Hydrogen in a hard sphere with a rhombic field and a magnetic field

In atomic units and without spin, H = ½(p + A)² − 1/r + 0.006(x² − y²), with A = 0.1(−y, x, 0), in the continuum ball r < 6, with ψ = 0 at its wall. Enclose E, the lowest level with L_z ≡ 0 mod 2 and even parity in z. Levels are counted within that sector.

Bounds are rounded outwards (lower ones and floors down, upper ones up). Gaps come from the printed numbers.

Split off U = 0.006(x² − y²) + 0.005(x² + y²), which is at least −0.216 in the ball. The rest, including 0.1L_z, separates, and local energies bound its first levels:
level | orbital (m) | at least | with U = −0.216
1 | 1s | −0.4993 | −0.7153
2 | 3d (−2) | −0.0197 | −0.2357
3 | 2s | 0.0127 | −0.2033
4 | 3d (0) | 0.1803 | −0.0357
5 | 5g (−4) | 0.2875 | 0.0715

Try f = (6 − r)Y(0, 0), where Y(ℓ, m) are normalized spherical harmonics with Condon–Shortley signs.
  (x² − y²)Y(0, 0) = r²[(√30/15)Y(2, 2) + (√30/15)Y(2, −2)], and ⟨r²⟩ = 72/7.
  (x² + y²)Y(0, 0) = r²[(2/3)Y(0, 0) − (2√5/15)Y(2, 0)], and ⟨r²⟩ = 72/7.
With ⟨½p²⟩ = 5/36 and ⟨1/r⟩ = 5/12, E ≤ 5/36 − 5/12 + 6/175 ≤ −0.2434, and the variance is 0.09629. Temple's bound E ≥ ⟨H⟩ − variance/(ρ − ⟨H⟩) needs a floor ρ under level 2 but above ⟨H⟩, and −0.2357 is one.

To raise it, replace U by sU − 0.216(1 − s), so that every level rises with s. A floor ρ for one level then stays valid at larger s. There, each negative root of (H − ρ)v = μ(H − ρ)²v in a basis gives a floor ρ + 1/μ for one of the levels below (Lehmann). With 280 polynomials, and each s chosen beforehand from their Ritz values:
s | floor used | new floors, from level 1 | seconds, given the matrices
0.4 | 0.0715 for level 5 | −0.6252, −0.1304, −0.0967, 0.0643 | 0.03
0.95 | 0.0643 for level 4 | −0.5014, 0.0025, 0.0546 | 0.03
1 | 0.0546 for level 3 | −0.4902, 0.0143 | 0.03
With ρ = 0.0143 as the floor for level 2, the single function f gives about −0.24349 − 0.09629/0.2578, so E ≥ −0.62.

Lehmann's lower bound is Temple's for the best mixture. Here it and Ritz's upper bound use polynomials in r, x, y and z that vanish at the wall, and Δ ≈ 0.504 is the distance to level 2.
degree | functions | Lehmann from −0.2357 | Lehmann from 0.0143 | Ritz | gap/Δ | seconds, given the matrices
1 | 1 | −13 | −0.62 | −0.24 | 0.75 | 0.005
2 | 2 | −1.22 | −0.61 | −0.38 | 0.46 | 0.004
3 | 6 | −0.87 | −0.60 | −0.46 | 0.28 | 0.003
4 | 10 | −0.62 | −0.545 | −0.485 | 0.12 | 0.003
5 | 19 | −0.506 | −0.4972 | −0.4897 | 0.015 | 0.004
7 | 44 | −0.490230 | −0.490193 | −0.490156 | 7.3e-5 | 0.005
9 | 85 | −0.49015802 | −0.490157952 | −0.490157884 | 1.3e-7 | 0.006

The best function has ⟨x² − y²⟩ ≈ −0.0775 (f has 0) and ⟨x² + y²⟩ ≈ 1.83 (f has 6.86), and its largest weights are 0.99957 on Y(0, 0), 2.7e-4 on Y(2, −2), 8.9e-5 on Y(2, 2), 6.3e-5 on Y(2, 0) and 4.7e-7 on Y(4, −4) (uncertified).

Scaling the applied fields:
factor | steps in s | level 2's floor before | after | lower | upper
0.1 | 0 | −0.0089 | −0.0089 | −0.499184 | −0.499183
0.3 | 1 | −0.0521 | 0.0154 | −0.498437 | −0.498436
0.7 | 2 | −0.1385 | 0.0072 | −0.494750 | −0.494749
1 | 3 | −0.2357 | 0.0143 | −0.490158 | −0.490157
1.3 | 3 | −0.3605 | −0.0045 | −0.484122 | −0.484121